Building a superpotential for a shifted logarithmic potential, one function at a time

In the continuum in three dimensions, H = −∇² + V(r) (ħ = 1, mass ½), with V(r) = 2 ln(1 + r). Bound the lowest level E with ℓ = 3 and with ℓ = 6 by factorizing H. Errors are relative to the kinetic energy.

Bounds are rounded outwards (lower ones down, upper ones up). Errors come from the printed numbers, unless stated otherwise.

For ℓ = 3 and any φ(r), let A = d/dr − 4/r + φ. On reduced radial functions H = A†A + L, where L = V + φ′ + 8φ/r − φ², so E ≥ inf L (Barta), as A†A ≥ 0. If the solution of Au = 0 has a finite norm and energy, it gives the upper bound ⟨L⟩. Maximizing inf L is a convex problem. Of 27 candidate terms, each step adds the one that does best and can be rounded and proved in interval arithmetic, with near ties going to the shorter formula. A few of the others, picked by rank, are compared with it, using unrounded and uncertified optima. The tables give each step's bounds, L at a few radii, and the time to round and prove the lower bound. Errors are measured from the middle of the node count's interval.

1. Alone, r/√(4 + r²) leaves an error of 8.0%. Using r e^(−0.2r) instead would make it 1.3 times as large, and using a constant instead would make it 1.5 times as large. With φ = r/√(4 + r²), L = 2 ln(1 + r) + 9/√(4 + r²) − r²/(4 + r²) − r²/(4 + r²)^(3/2) ≥ 4.23, tightest at r ≈ 4.7. Here u = r⁴ exp(−√(4 + r²)).
2. Adding r e^(−0.04r²) removes 67% of the error. That gain would be 34% as large with r/√(400 + r²), under 1% with 1/√r and under 1% with a constant. With φ = 1.26r/√(4 + r²) − 0.123r e^(−0.04r²), L = 2 ln(1 + r) + 11.34/√(4 + r²) − 1.107e^(−0.04r²) + 0.00984r²e^(−0.04r²) − 1.5876r²/(4 + r²) + 0.30996r²e^(−0.04r²)/√(4 + r²) − 0.015129r²e^(−0.08r²) − 1.26r²/(4 + r²)^(3/2) ≥ 4.274, tightest at r ≈ 4.2 and 8.0. Here u = r⁴ exp(−1.26√(4 + r²) − 1.5375e^(−0.04r²)).
3. Adding r e^(−0.2r) removes 57% of the error. That gain would be 37% as large with r/√(25 + r²), under 1% with 1/√r and under 1% with a constant. The term r/√(4 + r²) drops out. With φ = −0.22r e^(−0.04r²) + 0.72r e^(−0.2r), L = 2 ln(1 + r) + 6.48e^(−0.2r) − 0.144r e^(−0.2r) − 1.98e^(−0.04r²) + 0.0176r²e^(−0.04r²) − 0.5184r²e^(−0.4r) + 0.3168r²e^(−0.04r(5 + r)) − 0.0484r²e^(−0.08r²) ≥ 4.2864, tightest at r ≈ 3.7 and 6.1.

A validated node count gives 4.29558 < E < 4.29559, with a kinetic energy near 0.819.
step | lower | error | upper | error | L(2) | L(3.5) | L(4.7) | L(6.2) | L(9) | time
1 | 4.23 | 8.0% | 4.3033 | 0.94% | 4.702 | 4.300 | 4.230 | 4.285 | 4.525 | 30 ms
2 | 4.274 | 2.6% | 4.2975 | 0.23% | 4.610 | 4.292 | 4.277 | 4.285 | 4.285 | 80 ms
3 | 4.2864 | 1.1% | u ∉ L² | – | 4.3721 | 4.2869 | 4.2900 | 4.2875 | 4.4531 | 80 ms

Refitting without one term multiplies the final unrounded error by 9.2 (r e^(−0.04r²)) and 28 (r e^(−0.2r)). At step 3 the dual optimum (uncertified), the lowest-energy distribution that these terms can't rule out, puts probabilities 0.52 and 0.48 at r ≈ 3.64 and 6.14. Its ⟨r⟩ ≈ 4.84 and ⟨V⟩ ≈ 3.48 compare with the true 4.84 and 3.48.

For ℓ = 6, L = V + φ′ + 14φ/r − φ².

1. Alone, r/√(4 + r²) leaves an error of 5.8%. Using a constant instead would make it 1.2 times as large, and using 1/(20 + r) instead would make it 1.9 times as large. With φ = r/√(4 + r²), L = 2 ln(1 + r) + 15/√(4 + r²) − r²/(4 + r²) − r²/(4 + r²)^(3/2) ≥ 5.157, tightest at r ≈ 7.8. Here u = r⁷ exp(−√(4 + r²)).
2. Adding r/(25 + r²) removes 88% of the error. That gain would be 92% as large with r/√(400 + r²). With φ = 1.71r/√(4 + r²) − 7.78r/(25 + r²), L = 2 ln(1 + r) + 25.65/√(4 + r²) − 2.9241r²/(4 + r²) − 116.7/(25 + r²) − 1.71r²/(4 + r²)^(3/2) + 26.6076r²/((25 + r²)√(4 + r²)) − 44.9684r²/(25 + r²)² ≥ 5.2022, tightest at r ≈ 7.0 and 12. Here u = r⁷ (25 + r²)^(3.89) exp(−1.71√(4 + r²)).
3. Adding r/√(100 + r²) removes 80% of the error. That gain would be 99% as large with r e^(−0.05r). With φ = 0.77r/√(4 + r²) − 2.74r/(25 + r²) + 0.722r/√(100 + r²), φ′ = 3.08/(4 + r²)^(3/2) + 2.74(5 + r)(r − 5)/(25 + r²)² + 72.2/(100 + r²)^(3/2) and L ≥ 5.207, tightest at r ≈ 6.0 and 9.3.

A validated node count gives 5.2082209 < E < 5.2082210, with a kinetic energy near 0.883.
step | lower | error | upper | error | L(4) | L(6.1) | L(7.8) | L(9.6) | L(10) | time
1 | 5.157 | 5.8% | 5.2175 | 1.1% | 5.594 | 5.213 | 5.157 | 5.195 | 5.211 | 30 ms
2 | 5.2022 | 0.68% | 5.20876 | 0.061% | 5.3567 | 5.2059 | 5.2031 | 5.2042 | 5.2040 | 80 ms
3 | 5.207 | 0.14% | 5.208239 | 0.0020% | 5.2343 | 5.2070 | 5.2076 | 5.2071 | 5.2074 | 0.2 s

At step 2 the dual optimum (uncertified), the lowest-energy distribution that these terms can't rule out, puts probabilities 0.84 and 0.16 at r ≈ 6.93 and 12.4. Its ⟨r⟩ ≈ 7.81 and ⟨V⟩ ≈ 4.31 compare with the true 7.86 and 4.33.

These factorizations alone put the excitation energy between 0.909 and 0.922.